3-state Potts model on the kagome lattice, with J₁, J₂, J₃, J₄ and J₅

The infinite kagome lattice consists of the integer points (x, y) with x and y not both even, with metric R² = x² + xy + y². Each site has one of 3 colours s, and H = Σ J δ(sᵢ, sⱼ), counting each pair once, with couplings labelled by symmetry class.

class | R² | example | pairs per site
1 | 1 | (1,0) to (0,1) | 2
2 | 3 | (−1,0) to (0,1) | 2
3 | 4 | (0,1) to (2,1), a site at its midpoint | 2
4 | 7 | (3,0) to (0,1) | 4
5 | 9 | (0,1) to (3,1) | 2

Bound the ground-state energy per site, E₀, for (J₁, J₂, J₃, J₄, J₅) = (3, 1, 3, 1, 3), (10, 2, 1, −1, 1) and (4, −1, 1, 1, 1).

With spatial averages P = ⟨δ(sᵢ, sⱼ)⟩, the energy per site is E = 2J₁P₁ + 2J₂P₂ + 2J₃P₃ + 4J₄P₄ + 2J₅P₅. An inequality that holds in every state of a small cluster can be averaged over all the cluster's symmetry images. That makes it a linear constraint on these moments in any configuration, periodic or not. Below, a, b, c, … are the values on a cluster's sites, in order, and brackets give the classes of their pairs. Each step adds a constraint that the last optimum violates, and minimizes E again. The steps were picked from a wider search, with the final certificate known.

For (3, 1, 3, 1, 3), E = 6P₁ + 2P₂ + 6P₃ + 4P₄ + 6P₅. Term by term, E ≥ 0 at the moments (P₁, P₂, P₃, P₄, P₅) = (0, 0, 0, 0, 0).
On the 4-site cluster a (1,−2), b (1,0), c (−2,1), d (0,1) [bd in class 1; ab, cd in 3; ad, bc in 4; ac in 5], unit weights give ⟨Σ N²⟩ = 4 + 2P₁ + 4P₃ + 4P₄ + 2P₅ ≥ 4+1+1, or L₁ = −1 + P₁ + 2P₃ + 2P₄ + P₅ ≥ 0. Here N is the total weight of the sites of one colour, and 3 integers with a given sum have the least Σ N² when as equal as possible. It was −1 at the last optimum; now linear programming gives E ≥ 2 at (0, 0, 0, 1/2, 0).
On the 4-site cluster a (1,−1), b (−2,1), c (0,1), d (1,1) [cd in 1; ac in 2; ad, bc in 3; ab in 4; bd in 5], unit weights give ⟨Σ N²⟩ = 4 + 2P₁ + 2P₂ + 4P₃ + 2P₄ + 2P₅ ≥ 4+1+1, or L₂ = −1 + P₁ + P₂ + 2P₃ + P₄ + P₅ ≥ 0. It was −1/2; now E ≥ 3 at (0, 0, 1/2, 0, 0).
On a (1,−2), b (1,0), c (−2,1), d (1,1) [bd in 1; ab in 3; bc in 4; ac, ad, cd in 5], unit weights give ⟨Σ N²⟩ = 4 + 2P₁ + 2P₃ + 2P₄ + 6P₅ ≥ 4+1+1, or L₃ = −1 + P₁ + P₃ + P₄ + 3P₅ ≥ 0. It was −1/2; now E ≥ 18/5 at (0, 0, 2/5, 0, 1/5).
On a (1,0), b (0,1), c (1,1), d (2,1) [ab, ac, bc, cd in 1; ad in 2; bd in 3], unit weights give ⟨Σ N²⟩ = 4 + 8P₁ + 2P₂ + 2P₃ ≥ 4+1+1, or L₄ = −1 + 4P₁ + P₂ + P₃ ≥ 0. It was −3/5; now E ≥ 4 at (1/6, 0, 1/3, 0, 1/6).
On the rectangle a (2,−1), b (3,0), c (0,1), d (1,2) [ab, cd in 2; ac, bd in 3; ad, bc in 4], unit weights give ⟨Σ N²⟩ = 4 + 4P₂ + 4P₃ + 4P₄ ≥ 4+1+1, or L₅ = −1 + 2P₂ + 2P₃ + 2P₄ ≥ 0. It was −1/3, but (1/6, 1/6, 1/6, 1/6, 1/6) still reaches 4.
On a (1,−2), b (−1,0), c (−2,1), d (0,1), e (1,1) [bc, de in 1; bd in 2; ab, cd in 3; ad, be in 4; ac, ae, ce in 5], unit weights give ⟨Σ N²⟩ = 5 + 4P₁ + 2P₂ + 4P₃ + 4P₄ + 6P₅ ≥ 4+4+1, or L₆ = −2 + 2P₁ + P₂ + 2P₃ + 2P₄ + 3P₅ ≥ 0. It was −1/3; now E ≥ 72/17 at (2/17, 9/17, 0, 6/17, 3/17).
On the straight row a (−1,1), b (0,1), c (1,1), d (2,1) [ab, bc, cd in 1; ac, bd in 3; ad in 5], unit weights give ⟨Σ N²⟩ = 4 + 6P₁ + 4P₃ + 2P₅ ≥ 4+1+1, or L₇ = −1 + 3P₁ + 2P₃ + P₅ ≥ 0. It was −8/17; now E ≥ 9/2 at (1/4, 1/4, 0, 1/4, 1/4).
The certificate is E − 9/2 = (1/6)L₁ + (1/6)L₅ + (5/3)L₆ + (5/6)L₇ + (1/3)P₃, in which no term is negative. From above, a search of periodic cells suggests colour 1 at (1,0), (3,0), (1,1), (3,3); colour 2 at (0,1), (3,1), (0,3), (1,3); otherwise colour 3, with periods (4,0), (0,4) (12-site 2×2 cell). Per cell 6 of 24, 6 of 24, 0 of 24, 12 of 48 and 6 of 24 pairs are alike, which matches the optimum, so E₀ = 9/2.
Relative to the ordering energy (a uniformly random configuration’s energy minus this one’s), 8 − 9/2 = 7/2, the gap went 129%, 71%, 43%, 26%, 14%, 14%, 7.6%, 0, and dropping one constraint reopens it to 2.0% (L₁), 14% (L₆) or 7.6% (L₇). Dropping just L₅ costs nothing. For general couplings the multipliers are (J₁ − 7J₂ + 14J₄ − 3J₅)/6 on L₁, (J₁ + 5J₂ + 2J₄ − 3J₅)/6 on L₅, (J₂ + 3J₅ − J₁ − 2J₄)/3 on L₆, (5J₁ + J₂ − 2J₄ − 3J₅)/6 on L₇ and (6J₃ + 3J₅ − 5J₁ − J₂ − 10J₄)/3 on P₃. Varying J₅ alone, the proof holds for 8/3 ≤ J₅ ≤ 10/3.

For (10, 2, 1, −1, 1), E = 20P₁ + 4P₂ + 2P₃ − 4P₄ + 2P₅. With L₁ to L₇, E ≥ −2 at (0, 0, 1, 1, 0).
On (1,−1), (3,0), (0,1) [ac in 2; ab, bc in 4], weights 1, −1, 1 give ⟨Σ N²⟩ = 3 + 2P₂ − 4P₄ ≥ 1, or L₈ = 1 + P₂ − 2P₄ ≥ 0. It was −1; now E ≥ 0 at (0, 0, 1, 1/2, 0).
On (0,−1), (−2,1), (1,1) [ab in 3; ac in 4; bc in 5], weights −1, 1, 1 give ⟨Σ N²⟩ = 3 − 2P₃ − 2P₄ + 2P₅ ≥ 1, or L₉ = 1 − P₃ − P₄ + P₅ ≥ 0. It was −1/2; now E ≥ 2/5 at (0, 3/5, 2/5, 4/5, 1/5).
On (−1,−1), (1,0), (0,1) [bc in 1; ab, ac in 4], weights −1, 1, 1 give ⟨Σ N²⟩ = 3 + 2P₁ − 4P₄ ≥ 1, or L₁₀ = 1 + P₁ − 2P₄ ≥ 0. It was −3/5; now E ≥ 1 at (0, 0, 1, 1/2, 1/2).
On a (1,−1), b (1,0), c (−2,1), d (0,1) [ab, bd in 1; ad in 2; cd in 3; ac, bc in 4], weights 1, 1, −1, 1 give ⟨Σ N²⟩ = 4 + 4P₁ + 2P₂ − 2P₃ − 4P₄ ≥ 1+1, or L₁₁ = 1 + 2P₁ + P₂ − P₃ − 2P₄ ≥ 0. It was −1, but (0, 1/2, 1/2, 1/2, 0) still reaches 1.
On a (1,−1), b (3,0), c (0,1), d (1,1), e (2,1), with [ab] for δ(a, b), add these lines, whose means follow the arrows:
  2([be] + [cd] + [de]) → 6P₁
  −[ac] → −P₂
  −2[ad] → −2P₃
  −([ab] + [bc]) − 2[ae] → −4P₄
Over 3⁵ states the least sum is −3, so L₁₂ = 3 + 6P₁ − P₂ − 2P₃ − 4P₄ ≥ 0. It was −1/2; now E ≥ 24/19 at (1/19, 7/19, 8/19, 10/19, 0).
On a (1,0), b (0,1), c (1,1), d (2,1), e (1,2) [ab, ac, bc, cd, ce, de in 1; ad, be in 2; ae, bd in 3], unit weights give ⟨Σ N²⟩ = 5 + 12P₁ + 4P₂ + 4P₃ ≥ 4+4+1, or L₁₃ = −1 + 3P₁ + P₂ + P₃ ≥ 0. It was −1/19; now E ≥ 4/3 at (0, 1/3, 2/3, 1/3, 0).
The certificate is E − 4/3 = (4/3)L₉ + (2/3)L₁₂ + (14/3)L₁₃ + 2P₁ + (2/3)P₅. Take colour 1 where 2x + y ≡ 0, 2 mod 4; colour 2 for 1; otherwise colour 3 (6-site cell). Per cell 0 of 12, 4 of 12, 8 of 12, 8 of 24 and 0 of 12 pairs are alike, which matches the optimum, so E₀ = 4/3.
Relative to the ordering energy, 8 − 4/3 = 20/3, the gap went 50%, 20%, 14%, 5.0%, 5.0%, 1.1%, 0, and dropping one constraint reopens it to 5.0% (L₁₂) or 1.1% (L₁₃). Dropping just L₉ costs nothing. As P₃ = 2/3 − (4/3)L₉ + (1/3)L₁₂ + (1/3)L₁₃ − 3P₁ + (4/3)P₅, any configuration within ε of E₀ has 2/3 − (3/2)ε ≤ P₃ ≤ 2/3 + 2ε.

For (4, −1, 1, 1, 1), E = 8P₁ − 2P₂ + 2P₃ + 4P₄ + 2P₅. With L₁ to L₁₃, E ≥ −4/5 at (0, 1, 2/5, 0, 1/5).
On (1,0), (−1,1), (2,1) [ab, ac in 2; bc in 5], weights −1, 1, 1 give ⟨Σ N²⟩ = 3 − 4P₂ + 2P₅ ≥ 1, or L₁₄ = 1 − 2P₂ + P₅ ≥ 0. It was −4/5; now E ≥ 0 at (0, 1, 0, 0, 1).
The certificate is E = L₁ + L₁₄ + 7P₁ + 2P₄. Take colour 1 where x − y ≡ 0 mod 3; colour 2 for 2; otherwise colour 3 (9-site √3×√3 cell). Per cell 0 of 18, 18 of 18, 0 of 18, 0 of 36 and 18 of 18 pairs are alike, which matches the optimum, so E₀ = 0.
Relative to the ordering energy, 14/3, the gap went 17%, 0, and dropping one constraint reopens it to 17% (L₁₄). Dropping just L₁ costs nothing. The simpler choice of colour 1 at (0,1); colour 2 at (1,0); otherwise colour 3, with periods (2,0), (0,2) (3-site cell) has moments (0, 0, 1, 0, 0), so the certificate's nonzero terms are L₁ = 1 and L₁₄ = 1, and it lies 1 + 1 = 2 above the lower bound.

The searches whose results were kept took 0.3 s.